Temple's bound for H₅⁴⁺ as a piece of the triangular lattice

Nuclei 1–5, each of charge 1, are fixed in the xy plane at (0,0), (1,1), (2,0), (3,1) and (5,1), with x in units of 1 and y in units of √3. An electron in ℝ³, at distances r₁, …, r₅ from them, has H = −½Δ − 1/r₁ − … − 1/r₅ in atomic units. We enclose its ground energy E from a trial function's mean ⟨H⟩ and variance σ².

Bounds are rounded outwards (lower ones down, upper ones up), and gaps come from the printed numbers. Each basis's ⟨H⟩ and Eckart's numerator are rounded up, and ρ and Eckart's denominator down.

The point group is Cs, and no two sites are equivalent. The distances, which the sums use unrounded, are
site | to 1 | to 2 | to 3 | to 4 | to 5 | others' charge/distance, summed | ⟨H⟩ in its 1s orbital
1 | 0 | 2 | 2 | 3.46 | 5.29 | 1.48 | −1.92
2 | 2 | 0 | 2 | 2 | 4 | 1.75 | −2.17
3 | 2 | 2 | 0 | 2 | 3.46 | 1.79 | −2.20
4 | 3.46 | 2 | 2 | 0 | 2 | 1.79 | −2.20
5 | 5.29 | 4 | 3.46 | 2 | 0 | 1.23 | −1.70

The ground state has no node, so the group leaves it unchanged, and all trial functions below are invariant too. If ρ is at most the next level of that symmetry, then ⟨(H−E)(H−ρ)⟩ ≥ 0, so E ≥ ⟨H⟩ − σ²/(ρ − ⟨H⟩) once ⟨H⟩ < ρ. Birman–Schwinger with N Sturmian shells on each of the 5 sites and a bounded tail certifies these floors under the first three such levels:
N | lowest | second | third | time
2 | −3.02 | −2.82 | −2.71 | 20 ms
4 | −2.57 | −2.16 | −1.94 | 30 ms
6 | −2.53 | −2.08 | −1.86 | 70 ms
8 | −2.52 | −2.06 | −1.84 | 0.3 s
11 | −2.515 | −2.052 | −1.828 | 2.7 s
So take ρ = −2.06.

As a first trial function u, add up
4e^(−1.2r₁²);
e^(−0.15r₂²) + 9e^(−1.2r₂²);
2e^(−0.15r₃²) + 10e^(−1.2r₃²);
2e^(−0.15r₄²) + 9e^(−1.2r₄²);
−e^(−0.15r₅²) + 2e^(−1.2r₅²).
With T = −½Δ and V = T − H, normalized u has ⟨T⟩ = 0.560, ⟨V⟩ = 2.951, ‖Tu‖² = 1.162, 2⟨Tu,Vu⟩ = 4.788 and ⟨V²⟩ = 10.020. So ⟨H⟩ is in [−2.392, −2.391] and σ² = ‖Hu‖² − ⟨H⟩² ≈ 1.162 − 4.788 + 10.020 − 5.721, from unrounded integrals, is at most 0.674, which gives E ≥ −2.392 − 0.674/0.331 ≥ −4.43.

Now give each site Gaussians with exponents 0.03×2.5ʲ, j = 0–31 for s, 1–10 for p, 1–6 for d and 2–4 for f, and keep their combinations of that symmetry; the interval integrals take 7.9 s. Temple uses the Ritz vector, and Lehmann's bound is Temple's maximized over the basis, which grows in j or in angular momentum, whichever gives the smaller σ². The split is the percentage of σ² within 0.1 of a site, from 0.1 to 1, and beyond 1 (uncertified).
basis | size | ⟨H⟩ | σ² ≤ | split | Temple | Lehmann | its gap/(−E)
s, j≤3 | 20 | −2.428 | 0.546 | 33/52/15 | −3.92 | −3.82 | 55%
s, j≤6 | 35 | −2.478 | 0.335 | 69/21/10 | −3.28 | −3.19 | 28%
s, j≤10 | 55 | −2.480 | 0.120 | 43/29/28 | −2.77 | −2.74 | 10%
sp, j≤10 | 155 | −2.510 | 0.0548 | 90/7/3 | −2.64 | −2.63 | 4.8%
sp, j≤15 | 180 | −2.5109 | 0.0109 | 53/31/16 | −2.536 | −2.532 | 0.84%
spd, j≤15 | 270 | −2.5116 | 0.00562 | 95/3/2 | −2.525 | −2.524 | 0.49%
spd, j≤20 | 295 | −2.51168 | 0.000831 | 68/20/12 | −2.5136 | −2.5133 | 0.064%
spd, j≤25 | 320 | −2.511680 | 0.000381 | 30/45/25 | −2.51253 | −2.51222 | 0.021%
spdf, j≤25 | 380 | −2.511695 | 0.000112 | 61/24/15 | −2.51195 | −2.51189 | 0.0078%
spdf, j≤31 | 410 | −2.5116954 | 6.13×10⁻⁵ | 28/44/28 | −2.511832 | −2.511771 | 0.0030%
In the last row Temple's bound is 6.13×10⁻⁵/0.452 ≈ 0.00014 under ⟨H⟩, and beats the Sturmian floor −2.515.

Raising the top exponent from 27940 to 2.7×10⁶ divides σ² by 6.8 and lifts Temple's bound by 0.011, while the unrounded ⟨H⟩ moves by 8×10⁻⁹. A missing cusp costs variance in proportion to (charge × ψ)² at the site. The best ψ has |ψ| = 0.19 at {1}, |ψ| = 0.38 at {2}, |ψ| = 0.41 at {3}, |ψ| = 0.36 at {4} and |ψ| = 0.058 at {5}, which, counting every site, predicts shares of 7%, 30%, 35%, 27% and 1%; within 0.1 of the sites, the row spd, j≤15 has 8%, 30%, 35%, 26% and 1%.

Leaving out some of the 410 functions moves the two unrounded bounds as follows:
left out | ⟨H⟩ rises by | Lehmann falls by
j>10 | 6.5×10⁻⁶ | 0.11
exponents up to 0.075 | 4.7×10⁻⁷ | 2.5×10⁻⁶
p | 0.00084 | 0.015
d | 0.00060 | 0.0070
f | 1.5×10⁻⁵ | 0.00033
those on {1} | 0.0039 | 0.0041
those on {2} | 0.014 | 0.047
those on {3} | 0.018 | 0.075
those on {4} | 0.013 | 0.011
those on {5} | 0.00033 | 0.00069

The second level's floor from N = 2, −2.82, is under E itself and can't serve as ρ. With ρ = −2.16 from N = 4, Temple's last gap would be 0.00017 in place of 0.00014. Lehmann's method with two levels under ρ = −1.83 gives E ≥ −2.511746. Its floor for the second level of this symmetry, with the second Ritz value, puts that level in [−2.04791, −2.04779], which is [0.46378, 0.46396] above E. By Eckart's inequality, at most (⟨H⟩ − E)/(ρ − E) ≤ 5.1×10⁻⁵/0.451 ≤ 0.00012 of the last Ritz vector's squared norm lies outside the true state. Altogether −2.511746 ≤ E ≤ −2.5116954.